70 electrons in a three-dimensional parabolic dot

N = 70 electrons have H = Σ½(pᵢ² + rᵢ²) + ΣV(rᵢⱼ) on ℝ³, in oscillator units, with V = 0.25/r for each of 2415 pair distances r. This is Hooke's atom with ω = 16 in atomic units. E is the ground-state energy.

Bounds are rounded outwards (lower ones down, upper ones up), and the constants in the Onsager bound in the safe direction. Gaps come from the printed numbers.

Filling shells gives 2 × 1.5 + 6 × 2.5 + 12 × 3.5 + 20 × 4.5 + 30 × 5.5 = 315 for V = 0, of which 313.5 is internal. Keeping fractions x of the internal kinetic energy and y of the trap leaves 313.5√(xy).

Tangent: convexity in r² gives 1/r ≥ 3/(2 × 3.45) − r²/(2 × 3.45³). Over 2415 pairs that uses 70 × 0.25/3.45³ = 0.42617 of the trap, so E ≥ 1.5 + 313.5√0.57383 + 905.625/3.45, at least 501.48.

Pairs: give them 0.05 of the kinetic energy and 0.44 of the trap, as 0.1p²/70 + 0.44r²/140 + 0.25/r each. Its levels are certified to be at least 0.1135 if even and 0.1138 if odd, and the Young diagram [2³⁵] allows the most even pairs, (2415 − 1155)/2 = 630. So E ≥ 1.5 + 313.5√(0.95 × 0.56) + 630 × 0.1135 + 1785 × 0.1138 ≥ 504.79. Giving them everything, as Hall and Post do, yields 427.40.

Onsager: centre a countercharge 70 on the centre of mass, ρ = 0, filling a ball of radius 3.3. Its potential is at least 105(1 − ρ²/32.67)/3.3, and its self-energy is 2940/3.3. Spreading each electron in a ball of radius 3.3/∛70 costs at most 0.9∛70/3.3. As field energy is positive, ΣV + 0.486964 × ½Σρᵢ² ≥ 0.25 × (1336.3636 − 78.6791) up to rounding, so E ≥ 1.5 + 313.5√0.513036 + 314.4211, at least 540.47.

From above, take the closed-shell determinant at internal frequency Ω. By relative quanta q, with 1/r in units of √(Ω/2π):
q | pairs | ⟨1/r⟩ | product
0 | 13895/128 | 2 | 217.109
1 | 9135/16 | 4/3 | 761.250
2 | 7455/32 | 7/6 | 271.797
3 | 1365/2 | 1 | 682.500
4 | 12285/64 | 11/12 | 175.957
5 | 6615/16 | 5/6 | 344.531
6 | 2695/32 | 25/32 | 65.796
7 | 945/8 | 35/48 | 86.133
8 | 1575/128 | 133/192 | 8.524
The sum is 2613.597, so the energy is 1.5 + 156.75(Ω + 1/Ω) + 260.669√Ω, and Ω = 0.71 gives E ≤ 553.22.

Relative to the shift 553.22 − 315, the gaps are 22% for the tangent, 20% for pairs and 5.4% for Onsager, so 540.47 ≤ E ≤ 553.22.

For other N:
N | free | tangent point | tangent bound | radius | Onsager | Ω | upper
35 | 127.5 | 3 | 179.46 | 2.9 | 188.55 | 0.78 | 193.90
69 | 309.5 | 3.45 | 491.04 | 3.3 | 528.91 | 0.71 | 541.44
71 | 321.5 | 3.45 | 512.72 | 3.35 | 552.82 | 0.71 | 565.84
140 | 798 | 4.05 | 1450.29 | 3.9 | 1600.31 | 0.63 | 1631.50